Ground-state bootstrap of a pair of double wells

On the whole of ℝ², with ħ = 1, H = ½(p_x² + p_y²) + V and
  V = −0.5(x² + y²) + 0.1(x⁴ + y⁴) + (x − y)².
Bound the ground energy E₀ on both sides.

Bounds, including derived ones, are rounded outwards (lower ones down, upper ones up). Widths, growth factors and percentages come from the printed numbers, and keep two significant digits.

Expanded, V = 0.1x⁴ + 0.1y⁴ + 0.5x² − 2xy + 0.5y². The ground state is invariant under (x, y) → (−x, −y) and (x, y) → (y, x). The partial derivatives of V are
  V_x = 0.4x³ + x − 2y
  V_y = 0.4y³ − 2x + y
Stationarity, ⟨[H, O]⟩ = 0, gives
  O = xp_x: ⟨p_x²⟩ = 0.4⟨x⁴⟩ + ⟨x²⟩ − 2⟨xy⟩
So E₀ = ⟨ε⟩, with ε = 0.3x⁴ + 0.3y⁴ + x² − 4xy + y².

Every state has ⟨O†O⟩ ≥ 0, and the ground state also has ⟨O†[H, O]⟩ ≥ 0, as O cannot lower its energy. For O = ∂_x + W, with a polynomial W, these are ⟨P⟩ ≥ 0 and ⟨N⟩ ≥ 0, where
  P = xV_x + W² − W_x, N = ½V_xx − 2WV_x + 0.5|∇W|², and likewise in the other variables.

From below:
  O = ∂_x + 1.1x − 0.9y: P₁ = 0.4x⁴ + 2.21x² − 3.98xy + 0.81y² − 1.1
  O = ∂_y − 0.9x + 1.1y: P₂ = 0.4y⁴ + 0.81x² − 3.98xy + 2.21y² − 1.1
  ε − 0.5P₁ − 0.5P₂ = 0.1x⁴ + 0.1y⁴ − 0.51x² − 0.02xy − 0.51y² + 1.1
This equals −0.28 + Σ vᵀGv, where the positive pivots of G's Gaussian elimination show that it is a sum of squares:
  v = (y², x², 1), G = [0.1, 0, −0.2605; 0, 0.1, −0.2605; −0.2605, −0.2605, 1.38], pivots ≈ 0.10, 0.10, 0.023
  v = (y, x), G = [0.011, −0.01; −0.01, 0.011], pivots ≈ 0.011, 0.0019
Hence E₀ ≥ −0.28.

From above:
  O = ∂_x + 1.1x − 0.2y: N₃ = −0.88x⁴ + 0.16x³y − 1.6x² + 4.8xy − 0.8y² + 1.125
  O = ∂_y − 0.2x + 1.1y: N₄ = 0.16xy³ − 0.88y⁴ − 0.8x² + 4.8xy − 1.6y² + 1.125
  −ε − 0.42N₃ − 0.42N₄ = 0.0696x⁴ − 0.0672x³y − 0.0672xy³ + 0.0696y⁴ + 0.008x² − 0.032xy + 0.008y² − 0.945
This equals −0.98 + vᵀGv:
  v = (y², xy, x², 1), G = [0.0696, −0.0336, −0.04, 0.004; −0.0336, 0.08, −0.0336, −0.016; −0.04, −0.0336, 0.0696, 0.004; 0.004, −0.016, 0.004, 0.035], pivots ≈ 0.070, 0.064, 0.0027, 0.021
Hence E₀ ≤ 0.98.

Give weight 1 to x and y and weight 2 to each momentum. Both conditions, for all O up to a total weight, and stationarity, for products of two such O, form a semidefinite program in the moments. Its least and greatest ⟨H⟩ bound E₀, and its duals are checked exactly. The width between the bounds is relative to the zero-point energy, E₀ − min V ≈ 1.74.

constraints | free moments | lower | upper | width | seconds
⟨V⟩ with position moments only | 5 | −1.2501 | none | — | 0.02
weight 2, without ⟨O†[H, O]⟩ ≥ 0 | 5 | −0.23 | none | — | 0.02
weight 2 (8 operators) | 5 | −0.23 | 0.78 | 0.58 | 0.04
weight 3 (16 operators) | 10 | 0.435 | 0.69 | 0.15 | 0.05
weight 4 (30 operators) | 16 | 0.4883 | 0.542 | 0.031 | 0.09
weight 5 (50 operators) | 25 | 0.489859 | 0.501 | 0.0064 | 0.2
weight 6 (80 operators) | 35 | 0.48990153 | 0.4899091 | 4.4×10⁻⁶ | 0.8
weight 7 (120 operators) | 49 | 0.48990205 | 0.48990206 | 5.7×10⁻⁹ | 2

Trial states give E₀ ≤ 0.66 (Hartree product) and E₀ ≤ 0.48990206 (44 oscillator states a variable). The bootstrap's upper bound passes the first at weight 4.

With constraints left out at weight 6, each bound's distance from the opposite end of the best interval, [0.48990205, 0.48990206], grows by the factor in brackets:

restriction | lower | upper
momenta appear in no product | 0.395 (×1.8×10⁵) | 0.71 (×31000)
no O above weight 2 mixes variables | 0.48892 (×1900) | 0.529 (×5500)
⟨O†O⟩ only without momenta | 0.4899004 (×3.1) | 0.49033 (×61)
⟨O†[H, O]⟩ ≥ 0 only to weight 5, stationarity kept | 0.489859 (×81) | 0.501 (×1600)
⟨O†O⟩ only to weight 5 | 0.4899005 (×2.9) | 0.49017 (×38)

The same constraints bound other means. The further columns are uncertified.

mean of | certified at weight 6 | a loose optimum at weight 2, without ⟨O†[H, O]⟩ ≥ 0 | Hartree product state
x² | [1.62047, 1.62051] | 2.527 | 1.96
xy | [1.39049, 1.39053] | 2.28 | 1.68
x⁴ | [4.68485, 4.68498] | 6.386 | 5.75
p_x² | [0.71343, 0.71346] | 0.53 | 0.90

The loose optimum has ⟨x⁴⟩/⟨x²⟩² = 1.00, as if |x| took a single value, while the true ratio is in [1.783, 1.785]. A Gaussian with variances 0.27 and 0.27, centred at (−1.3, −1.3), gives E₀ ≤ 0.669, above the best upper bound by 10% of the zero-point energy. The harmonic approximation min V + ½Σω, with min V ≈ −1.25 and ω ≈ 1.41, 2.45, gives 0.68, which is provably too high.